Ground-state bootstrap of two coupled Kerr oscillators and one linear mode with one- and two-photon driving

Bosonic modes a, b and c have, with no cut-off on the number of quanta,
  H = a†²a² + 2a†a − (a†² + a²) + b†²b² + 2b†b − (b†² + b²) + 2c†c − 2(c† + c) − 0.25(a†b + b†a) − 0.25(b†c + c†b) − 0.25(a†c + c†a).
Bound its lowest eigenvalue E₀ on both sides.

Bounds, including derived ones, are rounded outwards (lower ones down, upper ones up). Widths and growth factors come from the printed numbers, and keep two significant digits.

Means are taken in a ground state, averaged over (a, b) → (b, a) and complex conjugation, so they are real. The equations of motion are
  [a, H] = 2a†a² − 2a† + 2a − 0.25b − 0.25c
  [b, H] = 2b†b² − 0.25a − 2b† + 2b − 0.25c
  [c, H] = −0.25a − 0.25b + 2c − 2
Stationarity, ⟨[O, H]⟩ = 0, gives
  O = a: 2⟨a†a²⟩ − 0.25⟨b⟩ − 0.25⟨c⟩ = 0
  O = c: −0.25⟨a⟩ − 0.25⟨b⟩ + 2⟨c⟩ − 2 = 0
  O = a²: 4⟨a†a³⟩ + 6⟨a²⟩ − 4⟨a†a⟩ − 0.5⟨ab⟩ − 0.5⟨ac⟩ − 2 = 0
  O = ab: 2⟨a†a²b⟩ + 2⟨b†ab²⟩ − 0.25⟨a²⟩ + 4⟨ab⟩ − 4⟨b†a⟩ − 0.25⟨ac⟩ − 0.25⟨b²⟩ − 0.25⟨bc⟩ = 0
  O = c²: −0.5⟨ac⟩ − 0.5⟨bc⟩ + 4⟨c²⟩ − 4⟨c⟩ = 0
No operator lowers the ground energy, so ⟨O†[H, O]⟩ ≥ 0:
  O = a: −2⟨a†²a²⟩ + 2⟨a²⟩ − 2⟨a†a⟩ + 0.25⟨b†a⟩ + 0.25⟨c†a⟩ ≥ 0
  O = a†: 2⟨a†²a²⟩ − 2⟨a²⟩ + 6⟨a†a⟩ − 0.25⟨b†a⟩ − 0.25⟨c†a⟩ + 2 ≥ 0
  O = c: 0.25⟨c†a⟩ + 0.25⟨c†b⟩ − 2⟨c†c⟩ + 2⟨c⟩ ≥ 0
  O = c†: −0.25⟨c†a⟩ − 0.25⟨c†b⟩ + 2⟨c†c⟩ − 2⟨c⟩ + 2 ≥ 0
  O = a†a: 4⟨a²⟩ + 0.25⟨b†a⟩ + 0.25⟨c†a⟩ ≥ 0
  O = a†b: 2⟨a†²b†a²b⟩ − 2⟨a†b†²ab²⟩ + 0.25⟨a†b†a²⟩ − 2⟨b†a²b⟩ + 2⟨a†ab²⟩ + 4⟨a†b†ab⟩ + 0.25⟨a†c†ab⟩ − 0.25⟨b†²ab⟩ − 0.25⟨b†c†ab⟩ − 2⟨b†²b²⟩ + 0.25⟨b†a⟩ + 2⟨b²⟩ + 0.25⟨c†b⟩ ≥ 0

By themselves, squares O†O with O above weight 2 add nothing, since their leading terms can't cancel. They count in the rows that impose both ⟨O†O⟩ ≥ 0 and ⟨O†[H, O]⟩ ≥ 0. The weights are 1 for a and b and 2 for c. The table has the least and greatest ⟨H⟩ that the constraints allow, for all O up to a weight, from exactly checked semidefinite duals. The width between them is relative to 0.340, the best upper bound's gain over the best coherent state, whose energy is about −2.566.

constraints | free moments | lower | upper | width | seconds
squares only | 32 | −2.9153 | none | — | 0.05
both, weight 2 | 42 | −2.9153 | −2.824 | 0.27 | 0.1
both, weight 3 | 146 | −2.906195 | −2.90574 | 0.0013 | 2
both, weight 4 | 363 | −2.906175531 | −2.906175514 | 5.0×10⁻⁸ | 60

A trial state with 18 oscillator states a mode gives E₀ ≤ −2.906175525. With constraints left out at weight 3, each bound's distance from the opposite end of the best interval, [−2.906175531, −2.906175525], grows by the factor in brackets:

restriction | lower | upper
O above weight 2 only annihilates | −2.9148 (×440) | −2.837 (×160)
O above weight 2 has at most one creation operator | −2.90629 (×5.9) | −2.859 (×110)
no O above weight 2 mixes modes | −2.90641 (×12) | −2.9045 (×3.8)
⟨O†[H, O]⟩ ≥ 0 only to weight 2, stationarity kept | −2.906273 (×5.0) | −2.855 (×120)
⟨O†O⟩ only to weight 2 | −2.9141 (×410) | −2.9022 (×9.1)

With ⟨H⟩ at most the trial state's energy, the constraints bound other means, beside uncertified values.

mean of | certified at weight 3 | an optimum with squares only
a†a | [0.22468, 0.22472] | 0.22
c†c | [1.19239, 1.19244] | 1.19
a†²a² | [0.19657, 0.19659] | 0.20
a† + a | [0.73145, 0.73159] | 0.70
a†² + a² | [0.86479, 0.86486] | 0.88
a†b + b†a | [0.32034, 0.32051] | 0.31
a†b† + ab | [0.36283, 0.36305] | 0.36
a†b†ab | [0.06222, 0.06236] | 0.067

The best coherent state, rounded to a = 0.6, b = 0.6 and c = 1.2, gives E₀ ≤ −2.560. The ratio ⟨a†²a²⟩/⟨a†a⟩² is in [3.8925, 3.8944], so the quanta are bunched. The variance of i(a† − a) is in [0.5845, 0.5847], below the vacuum's 1. The covariance of a†a and b†b is positive, in [0.01172, 0.01188].